Free energy of a sixteen-vertex model on the square lattice

Each edge of the infinite square lattice is empty (0) or carries a bond (1). A vertex has Boltzmann weight 2 with no bond or four bonds; 1 with two bonds at a right angle; 3 with three bonds; and is otherwise forbidden. Bound κ = lim Z^(1/N), where Z sums these weights on a rectangle of N vertices, with the outgoing edges free. The free energy per vertex is −kT ln κ.

Bounds are rounded outwards (lower ones down, upper ones up), and the gaps between them come from the printed numbers.

Let λₙ and μₙ be the growth factors of Z per row on an open strip and on a cylinder, with rows of n vertices. Building Z column by column instead uses a matrix S that is symmetric, because the weights are mirror symmetric. Rayleigh's principle for S, with half of a strip as trial vector, gives κ^(n−m) ≥ λₙ/λₘ for even m < n, and tr Sⁿ gives κⁿ ≤ μₙ for even n (Calkin–Wilf).

Each growth factor is the top eigenvalue of a transfer matrix T, in which a row stands for the n edges that lead to the next. Rows equivalent under spatial symmetry form one class. Entry (i, j) sums the weights of all rows of class j that can follow one of class i. Rows that are forbidden, or that nothing can follow, are left out.

With no vertices a row is one free edge, so λ₀ = 2.
Strip of 1, on 0, 1: T = [2 5; 5 8], so λ₁ = 5 + √34 ≈ 10.831.
Strip of 2, on 00, 01, 11: T = [4 4 17; 2 23 23; 17 46 34] has the characteristic factor x³ − 61x² − 345x + 4895, so λ₂ ≈ 65.143.
Cylinder of 2, joined both ways round, on 00, 01, 11: T = [4 0 11; 0 11 12; 11 24 22] has the characteristic factor x³ − 37x² − 35x + 1515, so μ₂ ≈ 36.834.
Strip of 3, on 000, 001, 010, 011, 101, 111: T = [8 8 0 16 2 56; 4 14 8 66 6 77; 0 16 0 48 56 56; 8 66 24 86 77 91; 2 12 56 154 18 105; 56 154 56 182 105 140] maps (4, 7, 7, 12, 13, 22) to (1538, 2734, 2648, 4697, 4876, 8323), so 4876/13 ≤ λ₃ ≤ 4697/12. Numerically, λ₃ ≈ 382.52.
Cylinder of 3, on 000, 001, 011, 111: T = [8 0 6 36; 0 4 48 38; 2 48 94 51; 36 114 153 62] maps (9, 15, 27, 44) to (1818, 3028, 5520, 8893), so 3028/15 ≤ μ₃ ≤ 5520/27. Numerically, μ₃ ≈ 203.13.
Strip of 4, on 0000, 0001, 0010, 0011, 0101, 0110, 0111, 1001, 1011, 1111: T = [16 16 0 32 0 4 52 4 16 185; 8 28 16 28 8 26 221 12 34 254; 0 16 4 74 26 12 100 8 209 191; 16 28 74 245 60 22 229 10 284 307; 0 8 26 60 185 78 299 24 326 258; 4 52 24 44 156 36 132 185 382 265; 26 221 100 229 299 66 379 254 565 389; 4 24 16 20 48 185 508 36 60 349; 8 34 209 284 326 191 565 30 439 417; 185 508 382 614 516 265 778 349 834 586] maps (4, 7, 7, 12, 12, 12, 21, 13, 22, 38) to (9134, 16281, 15544, 27555, 27681, 27031, 47952, 29050, 49104, 85201), so 15544/7 ≤ λ₄ ≤ 16281/7. Numerically, λ₄ ≈ 2257.9.
Cylinder of 4, on 0000, 0001, 0011, 0101, 0111, 1111: T = [16 0 16 0 24 119; 0 8 36 6 159 126; 4 36 163 36 276 175; 0 12 72 119 360 126; 6 159 276 180 512 210; 119 504 700 252 840 322] maps (5, 8, 14, 14, 24, 43) to (5997, 9886, 17243, 16828, 29004, 51961), so 5997/5 ≤ μ₄ ≤ 9886/8. Numerically, μ₄ ≈ 1212.5.

Each eigenvalue lies between a Rayleigh quotient and the largest ratio (Tv)ᵢ/vᵢ of a positive vector (Collatz–Wielandt), and what follows uses those enclosures unrounded, or the exact values. The table skips some odd n, takes the best m, and gives the least gap so far in ln κ over the estimated entropy, Δ ≈ 0.901 per vertex.
n | m | κ ≥ | κ ≤ | gap/Δ | time
1 | 0 | 5.4154 | – | – | <0.01 s
2 | 0 | 5.7071 | 6.0691 | 6.8% | <0.01 s
3 | 2 | 5.8720 | – | 3.7% | <0.01 s
4 | 2 | 5.8873 | 5.9010 | 0.26% | <0.01 s
5 | 4 | 5.8959 | – | 0.096% | <0.01 s
6 | 4 | 5.89669 | 5.89729 | 0.011% | <0.01 s
8 | 6 | 5.897141 | 5.897168 | 0.00051% | <0.01 s
10 | 8 | 5.8971624 | 5.8971637 | 2.4×10⁻⁵% | <0.01 s
12 | 10 | 5.897163459 | 5.897163518 | 1.1×10⁻⁶% | 0.03 s

Parity matters here: λ₂/λ₁ = 6.014 exceeds κ and μ₃^(1/3) = 5.878 is below κ.

Altogether 1.7744714656 ≤ ln κ ≤ 1.7744714757. With all weights raised to the powers 1 ∓ 0.0002, μ₁₂ gives κ ≤ 5.896133945 and κ ≤ 5.898193305. As ln κ is convex in that power, chords to κ ≥ 5.897163459 bound its slope, the mean log weight per vertex: 0.87296 ≤ ⟨ln w⟩ ≤ 0.87310. So the entropy has 0.90137 ≤ ln κ − ⟨ln w⟩ ≤ 0.90152.